Lowest level of a pentomino with free, attractive and hard walls

A · B
C D E

In the union of these 5 unit squares, a particle has the energy ∫|∇ψ|² + ∮αψ², so that ∂ψ/∂n + αψ = 0 on the boundary. Here α = ∞ (hard, ψ = 0) along the top of A; α = −1 along the top of B; and α = 0 (free, or Neumann) on every other wall. Bound the lowest eigenvalue λ, in the continuum, and decide its sign. Which shared edges matter most to the lower bound?

Bounds are rounded outwards (lower ones down, upper ones up). Gaps and losses come from the printed numbers.

Along a straight run of squares, the energy per unit probability is at least the lowest level of an interval with the same length and end coefficients.

direction | runs | length | α at the ends | level ≥
along x | A, B | 1 | 0, 0 | 0
along x | CDE | 3 | 0, 0 | 0
along y | AC | 2 | 0, ∞ | 0.616
along y | BE | 2 | −1, 0 | −1.067
along y | D | 1 | 0, 0 | 0

No square's two runs are cheaper than B's, so slicing gives λ ≥ −1.067.

From above, try a piecewise bilinear ψ with these corner values:

 0  0 20 20
 1  1  6  7
 1  2  3  4

Summed over A to E, ∫|∇ψ|² = (6 + 1096 + 4 + 76 + 60)/6 = 207 and ∫ψ² = (12 + 6868 + 58 + 358 + 930)/36 = 457/2. The integral of ψ² is 400 where α = −1. So λ ≤ −386/457 ≤ −0.8446.

Hersch's method gives each shared edge its own number p, and adds p∫ψ² over that edge to the energy on one side and −p∫ψ² on the other, which changes nothing in total. Each square then separates into intervals with these Robin coefficients at their ends (α at walls), and λ is at least the lowest square's level. The table gives each interval's two coefficients and its ground state, with rounded constants and coordinates measured within the square, and adds up the exact levels, each rounded down.

square | x ends: ground state | y ends: ground state | level ≥
A | (0, 0): 1 | (−1.3, ∞): sinh(0.978(1−y)) | −0.956
B | (0, 0): 1 | (1.12, −1): sinh(0.982y + 1.4) | −0.964
C | (0, −1.19): cosh(1.36x) | (0, 1.3): cos(0.943y) | −1.846 + 0.889 = −0.957
D | (1.19, −1): sinh(0.971x + 1.1) | (0, 0): 1 | −0.944
E | (1, 0): cos(0.860(1−x)) | (0, −1.12): cosh(1.30y) | 0.740 − 1.690 = −0.950

Hence λ ≥ −0.964, set by B. Subdividing tightens this. Each row below uses the optimal p on its grid for the lower bound, and Rayleigh–Ritz with piecewise biquadratic functions for the upper one. The best trial state's kinetic energy is 1.06. Graded parts grow as 1:3:5:… from both ends.

parts per side | numbers p | functions | lower | upper | gap/kinetic energy | time
1 | 4 | 30 | −0.962 | −0.937 | 2.4% | 6 ms
2 equal | 28 | 100 | −0.954 | −0.942 | 1.1% | 9 ms
4 graded | 136 | 360 | −0.9473 | −0.9443 | 0.28% | 20 ms
8 graded | 592 | 1360 | −0.94545 | −0.94466 | 0.075% | 40 ms
16 graded | 2464 | 5280 | −0.94493 | −0.94472 | 0.020% | 0.2 s

The attraction pulls λ below zero, which the bilinear trial state is the first to prove.

The undivided squares give −0.9616 with optimal p. Here one edge at a time is held at p = 0, a plain Neumann cut, and the others are re-optimized.

edge | size of its best p | λ ≥ | loss
B–E | 1.13 | −1.4393 | 0.4777
D–E | 1.01 | −1.0665 | 0.1049
C–D | 1.19 | −0.9798 | 0.0182
A–C | 1.30 | −0.9657 | 0.0041

The largest p, 1.30 at A–C, isn't the most needed: its two squares hold 0.4% of the best trial state, and those of B–E hold 97%.